Onsager's bound for 57 line charges in a round harmonic trap

57 classical line charges (or point vortices) move in a plane, each of charge q = 1. A pair at distance r has the energy −qq′ ln r, and the trap gives each particle ρ²/2, where ρ is its distance from the centre. Enclose the lowest energy E₀.

Bounds are rounded outwards (lower ones down, upper ones up). Gaps come from the printed bounds.

Onsager's idea is to smear each charge over a disc of radius a. By Newton's theorem that can only lower the repulsions, and it adds the self-energy q²(1/8 − ½ ln a). The result is a charged fluid, whose energy is convex in its density, so it can't lie below the fluid's equilibrium.

The fluid. A layer that encloses the charge y balances at ρ² = y, and adds (y/2)(1 − ln y) per unit charge, whose integral is y²(3/8 − ¼ ln y). Here y runs from 0 to 57, so ρ runs from 0 to 7.5498 and the energy is −2065.5934.

Smearing also raises a particle's trap energy by (1/4)qa². The two costs are least at a² = q, when the disc has the fluid's density, and then total q²(3/8 − ½ ln a). So a = 1, and with the unrounded a each particle costs 0.375. Subtracting 21.3750 gives E₀ ≥ −2086.969.

The best of 300 numerical descents gives −2086.969 ≤ E₀ ≤ −2086.689. Its particles lie at these ρ:
fluid | crystal | 2a | median distance to the nearest particle
0.00–7.55 | 1 at 0.01, 5 at 1.74–1.78, 11 at 3.15–3.52, 17 at 4.89–5.22, 23 at 6.67–6.75 | 2.00 | 1.76

Overlapping discs account for 14.3% of the gap (uncertified, from unrounded values): 111 pairs within 2.00, the closest at 1.70. The rest is the smeared crystal's energy above the fluid's. Relative to Σq² = 57, the gap is 0.49%. Other shapes, each at its best size, do no better:
smearing | lower bound | gap
hollow rings | −2089.73 | 5.3%
Gaussian clouds | −2088.07 | 2.4%